A strict-correlation bound on the ground state of six electrons hopping on 6 sites of a simple cubic lattice

A finite lattice model has six spin-½ electrons, at most two per site. The sites are A (0,1,0), B (0,0,1), C (1,0,1), D (0,1,1), E (0,2,1), F (0,1,2). The Coulomb pair energy 60/r is rounded to w = 60, 42, 35, 30, 27 at squared distances r² = 1, 2, 3, 4, 5. A pair on one site has w = 120. A trap 3r² around D gives the rounded site energies v = A 3, B 3, C 6, D 0, E 3, F 3. With n_i counting the particles on site i, the Hamiltonian is Ĥ = T + Σ v_i n_i + W, where W is the total repulsion and T hops with amplitude −t = −15 along the bonds AD, BC, BD, DE, DF. E₀ is its lowest eigenvalue.

Bounds are rounded outwards (lower ones down, upper ones up). Gaps come from the printed numbers.

The pair energies are
    A   B   C   D   E   F
A 120  42  35  60  42  30
B     120  60  60  30  42
C         120  42  27  35
D             120  60  60
E                 120  42
F                     120

Upper bounds. Without hopping, the best configuration (list of occupied sites) is ABCEEF, with repulsion 646 and site energy 21, so E₀ ≤ 667. A trial vector from diagonalizing 400 states of least |S_z| gives E₀ ≤ 625.77, with ⟨n⟩ = A 1.12, B 0.89, C 1.12, D 0.47, E 1.28, F 1.12. Gaps are relative to the 41.23 that hopping gains.

Lower bounds. For any potential u, Ĥ = (T + Σ (v_i + u_i) n_i) + (W − Σ u_i n_i). The first part describes free fermions, and is at least the sum of its lowest filled levels, which are rounded down here. The second is classical, and is at least its minimum over the 141 configurations.
1. Take u = 0. The filled levels sum to −2·29.44 − 2·8.33 + 2·3.00 = −69.54. The classical minimum is 646, at ABCEEF. So E₀ ≥ 576.46 (gap 120%).
2. Take u = −v, which leaves bare hopping. The filled levels sum to −2·31.12 − 2·12.53 + 2·0.00 = −87.30. The classical minimum is 646 + 21 = 667, at ABCEEF. So E₀ ≥ 579.70 (gap 112%).
3. Take the mean field of the trial occupations, Σ_{j≠i} w_ij ⟨n_j⟩ + 60⟨n_i⟩, rounded and shifted: u = (6, 28, 0, 87, 3, 6). The filled levels sum to −2·2.87 + 2·0.99 + 2·7.25 = 10.74. The classical minimum is 667 − 130 = 537, at ABCDEF. So E₀ ≥ 547.74 (gap 189%).
4. Maximize over u, which is Kohn–Sham theory with the strictly correlated functional, and round: u = (1, 4, 0, 22, 1, 1). The filled levels sum to −2·19.49 − 2·6.02 + 2·4.00 = −43.02. The classical minimum is 667 − 29 = 638, at ABCDEF (tied with ABCEEF). So E₀ ≥ 594.98 (gap 75%).

Before u is rounded, mixtures of the free ground states and of the classical minima share one density, A 1.00, B 1.00, C 1.00, D 0.70, E 1.30, F 1.00 (uncertified). The gap of 30.79 has two sources: the trial vector lies 15.02 above step 4's sum of levels and 15.77 above its classical minimum. Eight of the vector's likeliest configurations are
configuration | repulsion W | Σu | W − Σu above its minimum | probability
ABCDEF | 667 | 29 | 0 | 0.309
ABCEEF | 646 | 8 | 0 | 0.228
AABCEF | 654 | 8 | 8 | 0.101
ABCEFF | 654 | 8 | 8 | 0.101
ACCDEF | 692 | 25 | 29 | 0.070
ACCEEF | 686 | 4 | 44 | 0.035
AACCEF | 690 | 4 | 48 | 0.018
ACCEFF | 690 | 4 | 48 | 0.018

Changing the hopping, with u optimized anew and each gap relative to that hopping's gain:
t | E₀ ≥, with u = 0 | E₀ ≥, best u | E₀ ≤ | gap
1 | 655.5 | 664.611 | 666.781 | 991%
3 | 645.4 | 657.71 | 665.02 | 369%
10 | 605.4 | 622.83 | 646.13 | 112%
15 | 576.4 | 594.98 | 625.77 | 75%
30 | 489.3 | 509.05 | 553.64 | 39%
100 | 82.1 | 102.72 | 166.06 | 13%